Quantum free energy of two oscillators with a biquadratic coupling at T = 1/2

With ħ and Boltzmann's constant 1, H = (p_x² + p_y²)/2 + V on the whole plane, and V = 2x² + y² + (1/4)x²y². Bound F = −T ln Z, where Z = tr e^(−H/T).

Bounds are rounded outwards (lower ones down, upper ones up), and the gaps between them come from the printed numbers.

Take a Gaussian state centred at 0 with covariances [1/4, 0; 0, 3/8] in position and [11/10, 0; 0, 4/5] in momentum. By Wick, ⟨x²y²⟩ = 3/32, ⟨x²⟩ = 1/4 and ⟨y²⟩ = 3/8, so ⟨H⟩ = 19/20 + 3/128 + 1/2 + 3/8 = 1183/640. The covariances' product has eigenvalues (n + ½)² = 11/40, 3/10, and those Bose occupations give the entropy S = Σ[(n + 1)ln(n + 1) − n ln n] ≈ 0.3093. Any state has ⟨H⟩ − TS ≥ F (Gibbs–Bogoliubov), so F ≤ 1.6938.

Oscillator states |n,m⟩ of frequencies 2 and 3/2 have ⟨H⟩ = (1/12)nm + (49/24)n + (35/24)m + 83/48, whose lowest values are 1.729, 3.188, 3.771, 4.646, 5.313, 5.813. By Peierls's inequality their Boltzmann factors sum to at most Z, so all those with n, m ≤ 17 together give F ≤ 1.6930.

From below, V = 2x² + y² + P with P = (1/4)(xy)² ≥ 0. Dropping P lowers every level, and leaves a harmonic well with floor 0 and ω² = 2, 4. The floor plus Σ T ln(2 sinh(ω/2T)), about 0.6766 + 0.9908, gives F ≥ 1.6674.

Golden–Thompson, tr e^(A+B) ≤ tr e^A e^B, puts F above its classical value: Z ≤ (T/2π) ∫e^(−V/T). The first factor is 0.07958, and interval arithmetic puts the integral at most 1.0946, so F ≥ 1.2203.

Jensen's inequality for paths about their centroid (Feynman–Hibbs) smears V with variance 1/(12T) = 1/6 into (1/4)x²y² + (49/24)x² + (25/24)y² + 73/144. The same formula then bounds Z from below, with an integral of at least 0.3853, so F ≤ 1.7424.

Now keep P, and let Π project on the harmonic well's states of few quanta. The levels of ΠHΠ bound F from above. Replacing P by the smaller PΠ(ΠPΠ)⁻¹ΠP (Bazley–Fox) bounds it from below, and changes only finitely many harmonic levels, so the rest sum exactly. Gaps are relative to the estimated mean energy above V's minimum, Δ ≈ 1.85.
quanta | states | F ≥ | F ≤ | gap/Δ | time
1 | 3 | 1.6915 | 1.6950 | 0.19% | <0.01 s
2 | 6 | 1.69192 | 1.69259 | 0.036% | <0.01 s
4 | 15 | 1.691977 | 1.692031 | 0.0029% | <0.01 s
6 | 28 | 1.6919801 | 1.6919816 | 8.1×10⁻⁵% | <0.01 s
8 | 45 | 1.6919801 | 1.6919803 | 1.1×10⁻⁵% | <0.01 s
With 15 states the first levels lie in [1.7284, 1.7285], [3.1839, 3.1847], [3.7692, 3.7700], [4.636, 4.638], [5.304, 5.307], [5.809, 5.811].

These are the bounds on F over a range of temperatures, with each simple method's parameters chosen anew.
T | harmonic: F ≥ | classical: F ≥ | 45 states | Gaussian: F ≤ | Peierls: F ≤ | Hibbs: F ≤
1 | 1.283 | 1.067 | [1.326, 1.327] | 1.334 | 1.329 | 1.335
1/2 | 1.667 | 1.220 | [1.691, 1.692] | 1.694 | 1.693 | 1.743
1/4 | 1.706 | 0.954 | [1.727, 1.728] | 1.731 | 1.729 | 1.998
1/8 | 1.707 | 0.650 | [1.728, 1.729] | 1.730 | 1.730 | 2.776